Free energy of the Ising antiferromagnet in a field on the honeycomb lattice

The infinite honeycomb lattice has sites A and B in each cell (x,y). The bonds are A–B, A–B(−1,0), A–B(0,−1) and their translates, where a bare letter means cell 0. Each site has a spin + or −, and δᵢⱼ is 1 for equal spins and 0 otherwise, while uᵢ is 1 for + and 0 for −. The Boltzmann weight has a factor (1/8)^δᵢⱼ for each bond and 5^uᵢ for each site. Up to a shift of the energy's zero, that is H = −ΣJσᵢσⱼ − hΣσᵢ with βJ = −1.040 and βh = 0.805. Z sums these weights on a box of N sites with free boundaries. Bound p = lim (ln Z)/N, which is −βf per site.

Bounds are rounded outwards (lower ones down, upper ones up). Gaps and percentages come from the printed numbers.

Give the states +, − independent probabilities (1, 0) on A; (1/91, 90/91) on B. By Gibbs–Bogoliubov, p is at least any state's entropy plus its mean log weight, here 0.03025 + (3/182) ln(1/8) + (46/91) ln 5, so p ≥ 0.8095.

Order the sites by y, then x, then letter, and write the weight as a product of one factor W per site, which depends on that site and on a few earlier ones, its shield. Summing over the last site turns its W into a number R(shield), and so on backwards, so each site multiplies Z by between min R and max R. Moving a positive factor from some sites in one W to their translates in another leaves p unchanged, and can make R more even. Each site is numbered 0, and its shield 1, 2, … is the first k of its list, but always includes those before the semicolon, with which it interacts.
A: B(−1,0), B(0,−1); B(1,−1), B(2,−1), B(3,−1), B(−2,0), B(4,−1), B(−3,0), B(5,−1), B(−4,0)
B: A; B(1,−1), B(−1,0), B(2,−1), B(3,−1), B(−2,0), B(4,−1), B(−3,0), B(5,−1), B(−4,0)

With nothing moved, only the sites that interact with site 0 matter.
A: W = (1/8)^(δ₀₁ + δ₀₂) · 5^u₀, so R(++) = 5/64 + 1 = 69/64, R(+−) = R(−+) = 5/8 + 1/8 = 3/4, R(−−) = 5 + 1/64 = 321/64.
B: W = (1/8)^δ₀₁ · 5^u₀, so R(+) = 5/8 + 1 = 13/8, R(−) = 5 + 1/8 = 41/8.
Hence 3/4 × 13/8 ≤ e^(2p) ≤ 321/64 × 41/8, and 0.098 ≤ p ≤ 1.624.

At k = 1, move factors from 1 of A to 0 of B and 2 of A to 0 of B.
A: W = (1/8)^(δ₀₁ + δ₀₂) · 5^u₀ · (9/4)^(u₁ + u₂), so R(++) = 0.3955 + 5.0625 = 5.458, R(+−) = R(−+) = 1.4063 + 0.2813 ≈ 1.688, R(−−) = 5.000 + 0.016 = 5.016.
B: W = (1/8)^δ₀₁ · 5^u₀ · (4/9)^(2u₀), so R(+) = 10/81 + 1 = 91/81, R(−) = 80/81 + 1/8 = 721/648.
Hence, rounding outwards, 1.687 × 721/648 ≤ e^(2p) ≤ 5.459 × 91/81, and 0.314 ≤ p ≤ 0.907.

At k = 2, move factors from 1,2 of A to 0,2 of B; 1 of B to 0 of A and 2 of B to 0 of B.
A: W = (1/8)^(δ₀₁ + δ₀₂) · (1/4)^δ₁₂, so R(++) = R(−−) = 1/256 + 1/4 = 65/256, R(+−) = R(−+) = 2×1/8 = 1/4.
B: W = (1/8)^δ₀₁ · 5^(u₀ + u₁) · 4^δ₀₂ · 3^(u₀ − u₂), so R(++) = 25/2 + 5/3 = 85/6, R(+−) = 75/8 + 20 = 235/8, R(−+) = 20 + 1/24 = 481/24, R(−−) = 15 + 1/2 = 31/2.
Hence 1/4 × 85/6 ≤ e^(2p) ≤ 65/256 × 235/8, and 0.632 ≤ p ≤ 1.005.

At k = 3, move factors from 1,2 of A to 0,2 of B; 2,3 of A to 3,0 of B; 1,2 of B to 0,3 of A; 1 of B to 0 of A; 2 of B to 0 of B and 3 of B to 0 of B.
A: W = (1/8)^(δ₀₁ + δ₀₂) · 5^u₀ · (1/4)^δ₁₂ · (4/5)^δ₂₃ · (2/3)^δ₀₃ · (3/14)^u₀, so R(+++) = 0.2022, R(++−) = 0.0042 + 0.1667 = 0.1709, R(+−+) = 0.2143, R(+−−) = 0.1738, R(−++) = 0.1714, R(−+−) = 0.13393 + 0.08333 ≈ 0.2173, R(−−+) = 0.1825, R(−−−) = 0.2164.
B: W = (1/8)^δ₀₁ · 5^u₀ · 4^δ₀₂ · (5/4)^(u₀ − u₃ + δ₀₃) · (3/2)^δ₁₂ · (14/3)^u₁ · (5/2)^(u₀ − u₂), so R(+++) = 24.12, R(++−) = 25.38, R(+−+) = 24.05, R(+−−) = 9.115 + 23.333 ≈ 32.45, R(−++) = 25.04, R(−+−) = 25.06, R(−−+) = 23.44 + 0.60 = 24.04, R(−−−) = 24.38.
Hence, rounding outwards, 0.1708 × 24.03 ≤ e^(2p) ≤ 0.2173 × 32.45, and 0.706 ≤ p ≤ 0.977.

Next, arbitrary moved factors are optimized for each side separately, the lower one by a local search. The upper bound is then the Markov entropy decomposition, which replaces the entropy per site by that of a site given its shield. Gaps are relative to Δ = p + 0.0617, the gain over uniformly random states, which is 0.872 at the midpoint of the best bounds.
k | shield states | p ≥ | p ≤ | gap/Δ | time
1 | 6 | 0.810 | 0.882 | 8.3% | 0.2 s
2 | 8 | 0.810 | 0.830 | 2.3% | 0.2 s
3 | 16 | 0.810 | 0.823 | 1.5% | 0.2 s
4 | 32 | 0.8104 | 0.8130 | 0.30% | 0.3 s
6 | 128 | 0.81046 | 0.81105 | 0.068% | 0.4 s
8 | 512 | 0.81046 | 0.81062 | 0.018% | 1 s
10 | 2,048 | 0.810467 | 0.810506 | 0.0045% | 16 s

Adding B(2,−1) for A and B(2,−1) for B at k = 4 divides the gap by 5.0, while adding B(1,−1) for A and B(−1,0) for B at k = 3 removes 35% of it. The Bethe approximation, 0.810457, lies 0.0011% of Δ below the best lower bound. At k = 8, the upper bound is 1.624 with nothing moved, 0.8818 with one-site factors, 0.81273 with pairs, 0.81074 with triples and 0.81062 with four-site factors, as with all factors.

The local distribution that attains the k = 10 upper bound has, uncertified, ⟨δᵢⱼ⟩ = 0.012 and ⟨uᵢ⟩ = 0.505, against 0.011 and 0.505 in the product state. With the weight 5^(uᵢ) changed to w^(uᵢ), w = 250/51 gives p ≤ 0.800506 and w = 51/10 gives p ≤ 0.820508. As p is convex in ln w, with slope ⟨uᵢ⟩, chords to p ≥ 0.810467 prove 0.5030 ≤ ⟨uᵢ⟩ ≤ 0.5071, averaged over sites.